Stretching zero-point energy of singlet ClCBr

Consider the 2 bonds of singlet ClCBr, leaving out all other motion: 1 is C–Cl (1.714 Å, a = 1.91 Å⁻¹); 2 is C–Br (1.913 Å, a = 1.7 Å⁻¹). With Δrᵢ a bond's extension and aᵢ its Morse parameter, let xᵢ = aᵢΔrᵢ ∈ ℝ, pᵢ = −i∂/∂xᵢ and yᵢ = 1 − exp(−xᵢ). Wilson's kinetic matrix and B3LYP/def2-TZVPP force constants, rounded and without couplings under 0.4%, give symmetric matrices g and f. In cm⁻¹, H = p·gp + y·fy, with

p·gp = 6.88p₁² + 4.68p₂² − 3.1p₁p₂,
y·fy = 20800y₁² + 19000y₂² + 7900y₁y₂.

Bound its lowest eigenvalue E. All claims are about this model, not about experiment.

Bounds, including any figure marked "at least" or "at most", are rounded outwards (lower ones down, upper ones up); within lower bounds, ε and d·η/2 are rounded up, and the bonds' energies down, while the full N is shrunk slightly. The percentages below come from the printed numbers.

Uncoupled, each bond would be a Morse oscillator with energy √(gᵢᵢfᵢᵢ) − gᵢᵢ/4, in all 376.571 + 297.025 = 673.596. Since |2gᵢⱼpᵢpⱼ| ≤ ε(gᵢᵢpᵢ² + gⱼⱼpⱼ²) for ε = |gᵢⱼ|/√(gᵢᵢgⱼⱼ), and likewise for f, paying for the cross terms leaves the shares (0.726, 0.726) of the gᵢᵢ and (0.801, 0.801) of the fᵢᵢ. So E ≥ 287.22 + 226.54 = 513.76, and with one quantum in bond 2 the next level is at least 961.76.

Completing a square with any vector field F(x) gives p·gp ≥ div F − F·g⁻¹F. Take F = N(y − η) for a matrix N with diagonal d, so that div F = Σdᵢ(1 − yᵢ), and put η = f⁻¹d/2. What remains is a quadratic form, and

E ≥ tr N − d·η/2 whenever f − Nᵀg⁻¹N ⪰ 0.

For N = diag(354.6, 277) that matrix has the pivots 1050, 2.15, and E ≥ 631.6 − 2.12. The choice N = √(gf) makes the matrix vanish. Its trace is half the sum of the harmonic frequencies 573.5, 741.8, which before their rounding is at least 657.632. It has d = (370.01, 287.62) and η = (0.00776, 0.00595), whose unrounded values give d·η/2 ≤ 2.293. A rounded version that passes the test exactly is N = [370, −3.46; −20.91, 287.61], which gives 655.317.

From above, take the product of exp(−bᵢ(1 − mᵢ)xᵢ + bᵢyᵢ), with b = (54.98, 63.72) and means ⟨y⟩ = m = (0.00792, 0.0062). Its energy is 335.81 (kinetic) + 335.83 (variances) + 2.42 (m·fm). Ritz's method multiplies it by polynomials in y. Each distance below is to the best opposite bound, 655.40485 or 655.40538, relative to the anharmonic correction 2.293.

method | bound | distance | time
N diagonal | ≥ 629.48 | 1130% | 20 ms
N full (4 entries) | ≥ 655.339 | 2.9% | 1 ms
degree 0 (1 function) | ≤ 674.1 | 815% | 10 ms
degree 2 (6 functions) | ≤ 656.03 | 27% | 8 ms
degree 4 (15 functions) | ≤ 655.432 | 1.2% | 10 ms
degree 6 (28 functions) | ≤ 655.4064 | 0.068% | 10 ms
degree 8 (45 functions) | ≤ 655.40538 | 0.023% | 10 ms

Temple's inequality, with the variance 0.1591 at degree 8 and the next level's bound 961.76, gives E ≥ 655.40485. That beats the full N. So 655.40485 ≤ E ≤ 655.40538 for singlet ClCBr, and the uncoupled value is too high by at least 18.

Relative to the diagonal, bonds 1 and 2 are coupled by −0.273 in g and 0.199 in f, and their y's have correlation −0.234 in the Ritz state. Ignoring it costs at most 26 from below (N diagonal) and at most 19 from above (a product).

Gaps and ratios use the printed bounds unless stated. Intermediate decimals and uncertified values are each rounded from full precision. The final lower bound is from Temple's inequality. The rounded N that is printed proves less.